Rydberg blockade on a 30-site patch of the kagome lattice, at detuning Δ = 2

30 atoms sit on a triangular grid of spacing 1 (dots are empty):
 .   .   1   .   .   .   .
   2   3   4   5   .   .   .
 .   .   .   6   .   7   .
   .   8   9  10  11  12   .
13   .  14   .  15   .  16
  17  18  19  20  21  22  23
 .  24   .   .   .  25   .
   .  26   .   .  27  28  29
 .   .  30   .   .   .   .
A radius of 1.3 blockades 43 pairs. No such pair may be doubly excited. In units of half the Rabi frequency, H = −Σ σˣᵢ − Δk on the allowed configurations, where k counts excited atoms and Δ = 2. Bound the lowest energy E₀.

Bounds, including those on Hψ/ψ, ⟨k⟩ and the cliques' levels, are rounded outwards (lower ones down, upper ones up). Widths come from the printed bounds.

Keeping the blockade only inside the cliques {1,3,4}, {2}, {5}, {6,9,10}, {7,11,12}, {8,14}, {13}, {15,20,21}, {16,22,23}, {17,18,24}, {19}, {25,27,28}, {26,30}, {29} enlarges the space, which can only lower the energy. Each clique is then a superatom whose drive grows as √size, with lowest level −(2 + √(4 + 4×3))/2 = −3, −(2 + √(4 + 4×2))/2 > −2.733 and −(2 + √(4 + 4×1))/2 > −2.415, so E₀ ≥ −7×3 − 2×2.733 − 5×2.415 = −38.541.

Off-diagonal elements are ≤ 0, so E₀ ≥ min Hψ/ψ for any ψ > 0 (Barta). The N(k) configurations with k excitations leave at most F(k) atoms free to be excited. Take ψ = 1.21ᵏ. Then Hψ/ψ (last column) is lowest for an excited set that leaves the most free:
k | N | F | −k/1.21 − 2k − 1.21F ≥
0 | 1 | 30 | −36.3
1 | 30 | 28 | −36.71
2 | 392 | 26 | −37.12
3 | 2941 | 24 | −37.52
4 | 14,065 | 22 | −37.93
5 | 45,025 | 20 | −38.34
6 | 98,635 | 18 | −38.74
7 | 148,660 | 16 | −39.15
8 | 152,963 | 14 | −39.56
9 | 105,304 | 11 | −38.75
10 | 46,872 | 9 | −39.16
11 | 12,786 | 6 | −38.36
12 | 1953 | 4 | −38.76
13 | 140 | 2 | −39.17
14 | 3 | 0 | −39.58
So this ψ gives E₀ ≥ −39.58. From above, ψ = 2.1ᵏ weights the rows by N×4.41ᵏ, mostly k = 8 (4.2%), k = 9 (12.7%), k = 10 (24.9%), k = 11 (30.0%), k = 12 (20.2%) and k = 13 (6.4%). The unrounded weights give ⟨k⟩ ≥ 10.674, so E₀ ≤ −(2 + 2/2.1)⟨k⟩ ≤ −31.51.

Now let ψ be any function of k. Barta gives E₀ ≥ −38.86 if every ratio r(k) = ψ(k+1)/ψ(k) has F(k)r(k) ≤ 38.86 − 2k − k/r(k−1). Rounding each down:
  r(0) = 38.86/30 → 1.295
  r(1) = (38.86 − 2 − 1/1.295)/28 → 1.288
  r(2) = (38.86 − 4 − 2/1.288)/26 → 1.281
  r(3) = (38.86 − 6 − 3/1.281)/24 → 1.271
  r(4) = (38.86 − 8 − 4/1.271)/22 → 1.259
  r(5) = (38.86 − 10 − 5/1.259)/20 → 1.244
  r(6) = (38.86 − 12 − 6/1.244)/18 → 1.224
  r(7) = (38.86 − 14 − 7/1.224)/16 → 1.196
  r(8) = (38.86 − 16 − 8/1.196)/14 → 1.155
  r(9) = (38.86 − 18 − 9/1.155)/11 → 1.187
  r(10) = (38.86 − 20 − 10/1.187)/9 → 1.159
  r(11) = (38.86 − 22 − 11/1.159)/6 → 1.228
  r(12) = (38.86 − 24 − 12/1.228)/4 → 1.272
  r(13) = (38.86 − 26 − 13/1.272)/2 → 1.319
and finally 38.86 − 28 − 14/1.319 ≈ 0.25 ≥ 0. This is a tridiagonal eigenproblem with squared off-diagonals (k+1)F(k) = 30, 56, 78, 96, 110, 120, 126, 128, 126, 110, 99, 72, 52, 28. Rayleigh's upper bound replaces F(k) by its mean (k+1)N(k+1)/N(k), giving 30, 52.3, 67.5, 76.5, 80.0, 78.9, 73.9, 65.9, 55.8, 44.5, 33.0, 22.0, 12.1, 4.20.

Barta's and Rayleigh's bounds, each optimized separately, with parameters counted after symmetry and widths relative to the 6.4064 that driving provably gains below −28:
  ψ(k), from the two tridiagonal eigenvalues (14 parameters): [−38.8515, −31.6534], 112%
  a factor per excited atom (30 parameters, 7 s): [−35.9876, −34.3773], 25%
  eigenvector (all 629,770 configurations, 7 s): [−34.4065, −34.4064]

Elsewhere ψ(k) gives [−6.75, −6.27] at Δ = −4, [−21.02, −16.43] at Δ = 0 and [−281.40, −280.21] at Δ = 20. For large Δ the ends approach −14Δ − 28/Δ and −14Δ − 4.20/Δ.